He₂³⁺ at a bond length of 4, lowest πg state: from a local energy fitted at a few configurations to a proof

An electron moves around two fixed nuclei on the z axis: A, of charge 2, at z = −2, and B, of charge 2, at z = 2. Its distances are a from A and b from B. E is the lowest level with angular momentum 1 about the z axis that is odd in z. In atomic units, without the constant Coulomb energy between A and B,
  H = −∇²/2 + V, with V = −2/a − 2/b.
A large variational calculation gives E ≈ −0.877566 (computed), and the continuum for this symmetry starts at 0. The task is to prove a lower bound without a basis set.

Use the prolate spheroidal coordinates λ = (a + b)/4 and μ = (a − b)/4, and let p = λ² − μ², so that λ ≥ 1, −1 ≤ μ ≤ 1 and V = −2λ/p. The lowest state is unique and has no nodes beyond those that its symmetry forces, so it is χ times a function of λ and μ that is even in μ, where χ = (x + iy)z. As ∇²χ = 0, ∇²(χf) = χΔf, where Δf = ∇²f + 2∇χ·∇f/χ. Then
  |∇λ|² = (λ² − 1)/(4p), |∇μ|² = (1 − μ²)/(4p), ∇λ·∇μ = 0, Δλ = 3λ/(2p) − 1/(2λp), Δμ = 1/(2μp) − 3μ/(2p).

The local energy of φ = χ exp(−S) is
  W = Hφ/φ = V + ΔS/2 − |∇S|²/2.
For any state ψ of this form, integration by parts gives ⟨ψ|H − W|ψ⟩ = ∫|∇ψ − ψ∇φ/φ|²/2 ≥ 0, so E ≥ inf W (Barta's inequality). Here S must be finite inside the region. It may have cusps, but no kink across a surface, which would add a delta function to W. It is easy to choose the coefficients that maximize the lowest W on a sample of configurations, but that proves nothing, since the optimum tends to push W down wherever it is not sampled. So minimize W numerically to find a counterexample, a simple configuration where W is lower, add it to the sample, and optimize again. The coefficients are rounded one at a time, optimizing the rest again. Rounding can lower W a little. The final bound is a round number just below inf W, and its gap to E comes from the printed numbers. Where W can diverge, the constraint is that its leading coefficient is not negative. Limits are for ε → 0⁺.

Take S = αλ + βμ²/(0.5 + λ) + γ/λ², for which
  W = 3γ(λ² − 1)/(4λ⁴p) + γ/(2λ⁴p) − 3γ/(2λ²p) − α/(4λp) + (3α − 8)λ/(4p) + β(1 − μ²)/(4p(0.5 + λ)) + β/(2p(0.5 + λ)) − 3βμ²/(2p(0.5 + λ)) + βμ²/(4λp(0.5 + λ)²) − β²μ²(1 − μ²)/(2p(0.5 + λ)²) − 3βλμ²/(4p(0.5 + λ)²) + βμ²(λ² − 1)/(4p(0.5 + λ)³) − (λ² − 1)(−2γ/λ³ + α − βμ²/(0.5 + λ)²)²/(8p).
The last two terms of S were picked by scanning about 25 simple ones, with constants sized from the variational wave function. That scan already optimized S over all configurations, and proved E ≥ −0.935 with
  S = 2.5λ − μ²/(0.5 + λ) − 0.4/λ².
Here the coefficients are found again from a sample, and the known optimum's gap to E sets how finely to round, and when to stop.

Begin with a sample of typical configurations, drawn at random from the variational wave function and moved to the nearest points of a coarse grid:
  λ = 1.5, μ = 1 (on the axis, 1.0 from B): W ≈ −2.4 + 0.7667α − 0.5604β − 0.3062γ − (0.3536α − 0.08839β − 0.2095γ)²
  λ = 2, μ = 0.5 (3.0 from B): W ≈ −1.067 + 0.3667α + 0.02187β − 0.05417γ − (0.3162α − 0.01265β − 0.07906γ)² − (0.06325β)²
  λ = 2, μ = 1 (on the axis, 2.0 from B): W ≈ −1.333 + 0.4583α − 0.1907β − 0.06771γ − (0.3536α − 0.05657β − 0.08839γ)²
  λ = 1.5, μ = 0.5 (2.0 from B): W ≈ −1.5 + 0.4792α + 0.05306β − 0.1914γ − (0.2795α − 0.01747β − 0.1656γ)² − (0.1083β)²

Round 1. The best coefficients for the sample are about γ = 8.5, β = −0.82 and α = 5.245, and the lowest W in it is then −0.670. That is above the computed E, so W must be lower somewhere else.
A counterexample is λ = 1, μ = 1 − ε (at B), where
  εW → α/4 − 4β/9 − γ/2 − 1.
With these coefficients that is −3.6, so W → −∞. Add it to the sample.

Round 2. The best coefficients for the sample are about γ = 0.88, β = −1.57 and α = 2.98, and the lowest W in it is then −0.863. That is above the computed E, so W must be lower somewhere else.
A counterexample is λ = 1, μ = 0.5 (between A and B, 1.0 from B), where
  W = −β²/18 + 2α/3 + 11β/54 − 4γ/3 − 8/3.
With these coefficients that is −2.31. Add it to the sample.

Round 3. The best coefficients for the sample are about γ = −0.3, β = −1.01 and α = 2.45, and the lowest W in it is then −0.901.
A counterexample is λ = 1, μ = 0 (between A and B, in the midplane), where
  W = α/2 + β/2 − γ − 2.
With these coefficients that is −0.980. Add it to the sample.

Round 4. The best coefficients for the sample are about γ = −0.38, β = −1.02 and α = 2.45, and the lowest W in it is then −0.907.
A counterexample is λ = 1.2, μ = 0 (in the midplane), where
  W ≈ −1.667 + 0.4803α + 0.3064β − 0.4454γ − (0.1954α − 0.2262γ)².
With these coefficients that is −0.952. Add it to the sample.

Round 5. The best coefficients for the sample are about γ = −0.28, β = −0.94 and α = 2.54, and the lowest W in it is then −0.923.
A counterexample is λ = 1.1, μ = 0 (in the midplane), where
  W ≈ −1.818 + 0.494α + 0.3874β − 0.6534γ − (0.1473α − 0.2213γ)².
With these coefficients that is −0.935. Add it to the sample.

Round 6. The best coefficients for the sample are about γ = −0.34, β = −0.96 and α = 2.52, and the lowest W in it is then −0.924.
A counterexample is λ = 1.7, μ = 1 (on the axis, 1.4 from B), where
  W ≈ −1.799 + 0.5968α − 0.3403β − 0.1531γ − (0.3536α − 0.07305β − 0.1439γ)².
With these coefficients that is −0.936. Add it to the sample.

Round 7. The best coefficients for the sample are about γ = −0.34, β = −1 and α = 2.54, and the lowest W in it is then −0.931.
No configuration is much lower now. With S = 2.54λ − μ²/(0.5 + λ) − 0.34/λ², the inequality W ≥ −0.935, with its denominators cleared, was verified rigorously for all configurations by Bernstein subdivision. That proves E ≥ −0.935, which leaves a gap of 0.057 to the computed E. This bound is the same as the one that the scan had already proved. Without rounding, the lowest W in the sample could reach −0.930 (computed). So no coefficients can give more than about that, and the rest of the gap needs more terms.